A one-dimensional cluster A₂BC with contact forces

The real line holds two bosons A of mass 4, one particle B of mass 2 and one particle C of mass 1. H = Σpᵢ²/2mᵢ + Σgᵢⱼδ(xᵢ − xⱼ) over six pairs (ħ = 1), where g(AA) = −1, g(AB) = −1, g(AC) = −1 and g(BC) = −1. Is A₂BC stable, and where is the bottom E of its spectrum?

Decimal bounds, including those on the margin of stability, are rounded outwards (lower ones down, upper ones up). Percentages come from the printed bounds.

A pair of reduced mass μ has the cusp exp(−κ|x|), with κ = −μg: κ(AA) = 1 × 2 = 2, κ(AB) = 1 × 4/3 = 4/3, κ(AC) = 1 × 4/5 = 4/5 and κ(BC) = 1 × 2/3 = 2/3. So A₂ is bound at −½ × 2 × 1 = −1, AB is bound at −½ × 4/3 × 1 = −2/3, AC is bound at −½ × 4/5 × 1 = −2/5 and BC is bound at −½ × 2/3 × 1 = −1/3.

Hall–Post: the internal kinetic energy is the sum of the pairs' relative ones with weights (mᵢ + mⱼ)/11, and each weight divides that pair's energy. That gives E ≥ −1/(8/11) − 2 × (2/3)/(6/11) − 2 × (2/5)/(5/11) − (1/3)/(3/11) = −4081/600 ≥ −6.8017.

Barta: E is at least the least Hψ/ψ of any positive ψ. The product ψ of the six cusps cancels every δ, and decays in each gap at the rate a = Σκ of the pairs spanning it. With vᵢ = −∂ᵢ ln ψ/mᵢ, the six orderings up to reflection have
ordering | a | v | Hψ/ψ = −Σ½mv² | probability
AABC | 62/15, 64/15, 34/15 | −31/30, −1/30, 1, 34/15 | −961/450 − 1/450 − 1 − 578/225 = −428/75 | 0.2100
AACB | 62/15, 64/15, 10/3 | −31/30, −1/30, 14/15, 5/3 | −961/450 − 1/450 − 98/225 − 25/9 = −1204/225 | 0.1428
ABAC | 62/15, 24/5, 34/15 | −31/30, −1/3, 19/30, 34/15 | −961/450 − 1/9 − 361/450 − 578/225 = −1264/225 | 0.1866
ABCA | 62/15, 24/5, 62/15 | −31/30, −1/3, 2/3, 31/30 | −961/450 − 1/9 − 2/9 − 961/450 = −1036/225 | 0.1023
ACAB | 62/15, 24/5, 10/3 | −31/30, −2/3, 11/30, 5/3 | −961/450 − 2/9 − 121/450 − 25/9 = −1216/225 | 0.1269
BAAC | 10/3, 24/5, 34/15 | −5/3, −11/30, 19/30, 34/15 | −25/9 − 121/450 − 361/450 − 578/225 = −1444/225 | 0.2314
The least value, in BAAC, proves E ≥ −1444/225 ≥ −6.4178. The probabilities go as 1/Πa, and averaging with their unrounded values gives E ≤ −5.6527.

The v need not be a gradient. Squaring ∂ᵢ + mᵢvᵢ proves E ≥ −max Σ½mv² whenever the separation speeds of two neighbours, before and after their exchange, add up to at least −2g: 2 for AA, 2 for AB, 2 for AC and 2 for BC. The optimum rounds to this, with v reversed and negated in mirror images.
ordering | v | Σ½mv²
AABC | −1.03, −0.03, 1.02, 2.24 | 5.6728
AACB | −1.05, −0.05, 0.96, 1.74 | 5.6984
ABAC | −1.08, −0.27, 0.68, 2.16 | 5.6633
ABCA | −1.15, −0.36, 0.64, 1.16 | 5.6706
ACAB | −1.11, −0.56, 0.43, 1.64 | 5.6804
BAAC | −1.56, −0.37, 0.63, 2.08 | 5.6644
In BAAC, for instance, BA has 1.19 + 0.81 = 2 with ABAC, AA has 2 × 1 = 2 and AC has 1.45 + 0.55 = 2 with BACA. Hence E ≥ −5.6984.

For an upper bound, let the rate in a gap depend freely on the two groups that it separates: a = 4.3 for A–ABC, 3.3 for B–A₂C, 2.2 for C–A₂B, 4.3 for A₂–BC and 4.8 for AB–AC.
ordering | probability | v | Σ½mv² | contacts Σga
AABC | 0.2090 | −1.075, 0, 1.05, 2.2 | 5.834 | −4.3 − 4.3 − 2.2 = −10.8
AACB | 0.1393 | −1.075, 0, 1, 1.65 | 5.534 | −4.3 − 4.3 − 3.3 = −11.9
ABAC | 0.1872 | −1.075, −0.25, 0.65, 2.2 | 5.639 | −4.3 − 4.8 − 2.2 = −11.3
ABCA | 0.0958 | −1.075, −0.25, 0.5, 1.075 | 4.810 | −4.3 − 4.8 − 4.3 = −13.4
ACAB | 0.1248 | −1.075, −0.5, 0.375, 1.65 | 5.440 | −4.3 − 4.8 − 3.3 = −12.4
BAAC | 0.2439 | −1.65, −0.375, 0.65, 2.2 | 6.269 | −3.3 − 4.8 − 2.2 = −10.3
The unrounded entries give E ≤ −5.6592, and sums of 3, 8 and 24 such functions, with identical particles told apart and then symmetrized, give −5.6629, −5.6647 and −5.6653 (1.0 s).

Against E ≤ −5.6653, relative gaps are 20% for Hall–Post, 13% for Barta and 0.14% for the unrounded v, whose bound is −5.6731 (20 ms). Uncertified, the optimum's multipliers (and the trial state) give probability 0.258 (0.248) to BAAC, 0.212 (0.211) to AABC and 0.186 (0.186) to ABAC, the trial state's three likeliest orderings, while ⟨δ⟩ is 2.64 (2.66) for AA, 2.11 (2.10) for AB, 1.54 (1.54) for AC and 1.41 (1.39) for BC.

The same bound on the fragments gives thresholds of at least −3.0991 for C + A₂B, at least −2.3385 for B + A₂C, at least −1.8518 for A + ABC, −4/3 for A₂ + BC and −16/15 for AB + AC. So A₂BC is stable, by at least 2.5662, or about 45% of |E|.